Rydberg blockade on a 24-site patch of the honeycomb lattice, at detuning Δ = 1

24 atoms sit on a triangular grid of spacing 1 (dots are empty):
   1   2   .   3   4
 .   .   5   6   .   .
   7   8   .   9  10
11   .  12  13   .  14
  15  16   .  17  18
 .   .  19  20   .   .
  21  22   .  23  24
A radius of 1.9 blockades 71 pairs. No such pair may be doubly excited. In units of half the Rabi frequency, H = −Σ σˣᵢ − Δk on the allowed configurations, where k counts excited atoms and Δ = 1. Bound the lowest energy E₀.

Bounds, including those on Hψ/ψ, ⟨k⟩ and the cliques' levels, are rounded outwards (lower ones down, upper ones up). Widths come from the printed bounds.

Keeping the blockade only inside the cliques {1,2}, {3,4,6}, {5,7,8,12}, {9,10,14}, {11,15,16}, {13,17,18,20}, {19,21,22}, {23,24} enlarges the space, which can only lower the energy. Each clique is then a superatom whose drive grows as √size, with lowest level −(1 + √(1 + 4×4))/2 > −2.562, −(1 + √(1 + 4×3))/2 > −2.303 and −(1 + √(1 + 4×2))/2 = −2, so E₀ ≥ −2×2.562 − 4×2.303 − 2×2 = −18.336.

Off-diagonal elements are ≤ 0, so E₀ ≥ min Hψ/ψ for any ψ > 0 (Barta). The N(k) configurations with k excitations leave at most F(k) atoms free to be excited. Take ψ = 0.77ᵏ. Then Hψ/ψ (last column) is lowest for an excited set that leaves the most free:
k | N | such a set | its free atoms | F | −k/0.77 − k − 0.77F ≥
0 | 1 | {} | {1…24} | 24 | −18.48
1 | 24 | {1} | {3,4,6,8…24} | 20 | −17.7
2 | 205 | {1,3} | {8,10…24} | 16 | −16.92
3 | 804 | {1,11,21} | {3,4,6,9,10,12,13,14,17,18,20,23,24} | 13 | −16.91
4 | 1570 | {1,3,10,24} | {8,11,12,15,16,17,19,21,22} | 9 | −16.13
5 | 1564 | {1,3,8,15,22} | {10,14,17,18,23,24} | 6 | −16.12
6 | 768 | {1,3,8,10,15,22} | {17,23,24} | 3 | −16.11
7 | 154 | {1,3,8,10,15,17,22} | {24} | 1 | −16.87
8 | 4 | {1,3,8,10,15,17,22,24} | {} | 0 | −18.39
So this ψ gives E₀ ≥ −18.48. From above, ψ = 0.85ᵏ weights the rows by N×0.7225ᵏ ≈ 1, 17.3, 107, 303, 428, 308, 109, 15.8, 0.297. The unrounded weights give ⟨k⟩ ≥ 4.001, so E₀ ≤ −(1 + 2/0.85)⟨k⟩ ≤ −13.41.

Now let ψ be any function of k. Barta gives E₀ ≥ −16.35 if every ratio r(k) = ψ(k+1)/ψ(k) has F(k)r(k) ≤ 16.35 − k − k/r(k−1). Rounding each down:
  r(0) = 16.35/24 → 0.681
  r(1) = (16.35 − 1 − 1/0.681)/20 → 0.694
  r(2) = (16.35 − 2 − 2/0.694)/16 → 0.716
  r(3) = (16.35 − 3 − 3/0.716)/13 → 0.704
  r(4) = (16.35 − 4 − 4/0.704)/9 → 0.74
  r(5) = (16.35 − 5 − 5/0.74)/6 → 0.765
  r(6) = (16.35 − 6 − 6/0.765)/3 → 0.835
  r(7) = (16.35 − 7 − 7/0.835)/1 → 0.966
and finally 16.35 − 8 − 8/0.966 ≈ 0.068 ≥ 0. This is a tridiagonal eigenproblem with squared off-diagonals (k+1)F(k) = 24, 40, 48, 52, 45, 36, 21, 8. Rayleigh's upper bound replaces F(k) by its mean (k+1)N(k+1)/N(k), giving 24, 2²×205/24 ≈ 34.2, 3²×804/205 ≈ 35.3, 4²×1570/804 ≈ 31.2, 5²×1564/1570 ≈ 24.9, 6²×768/1564 ≈ 17.7, 7²×154/768 ≈ 9.83, 8²×4/154 ≈ 1.66.

Or each excited atom brings its own factor:
atoms | neighbours | factor | true occupation ≈
1, 4, 21, 24 | 1: {2,5,7} | 0.94 | 0.30
2, 3, 22, 23 | 2: {1,5,6,8} | 0.79 | 0.29
11, 14 | 11: {7,8,15,16} | 0.72 | 0.39
7, 10, 15, 18 | 7: {1,5,8,11,12,15} | 0.79 | 0.09
5, 6, 19, 20 | 5: {1,2,3,6,7,8,9,12} | 0.51 | 0.03
8, 9, 16, 17 | 8: {2,5,6,7,11,12,13,16} | 0.79 | 0.06
12, 13 | 12: {5,7,8,9,13,15,16,17,19} | 0.51 | 0.19
Of the 5094 configurations, none is worse than the first of these three:
  {1,6,11,12,14,20,21} excited, none free: −7 − 2/0.94 − 3/0.51 − 2/0.72 ≥ −17.788
  none excited, all free: −4×0.94 − 12×0.79 − 6×0.51 − 2×0.72 ≥ −17.740
  {2,4,7,9,16,18,21,23} excited, none free: −8 − 6/0.79 − 2/0.94 ≥ −17.723
So E₀ ≥ −17.788, against −18.48 with one factor.

Barta's and Rayleigh's bounds, each optimized separately, with parameters counted after symmetry and widths relative to the 6.1467 that driving provably gains below −8:
  ψ(k), from the two tridiagonal eigenvalues (8 parameters): [−16.3441, −13.5039], 46%
  a factor per excited atom (7 parameters): [−17.7412, −14.0072], 61%
  × a function of k (14 parameters): [−16.1958, −14.0223], 35%
  × a factor per free atom (21 parameters, 0.2 s): [−14.7056, −14.1259], 9.4%
  × pair factors at distance 2 in the blockade graph (49 parameters, 0.5 s): [−14.4685, −14.1342], 5.4%
  eigenvector (all 5094 configurations): [−14.1468, −14.1467]

Eigenvectors also give E₀ ≥ −13.1291 at Δ = 0.75 and −15.2574 at 1.25. By concavity in Δ, the ground state's ⟨k⟩ lies between 4(14.1467 − 13.1291) = 4.0704 and 4(15.2574 − 14.1467) = 4.4428.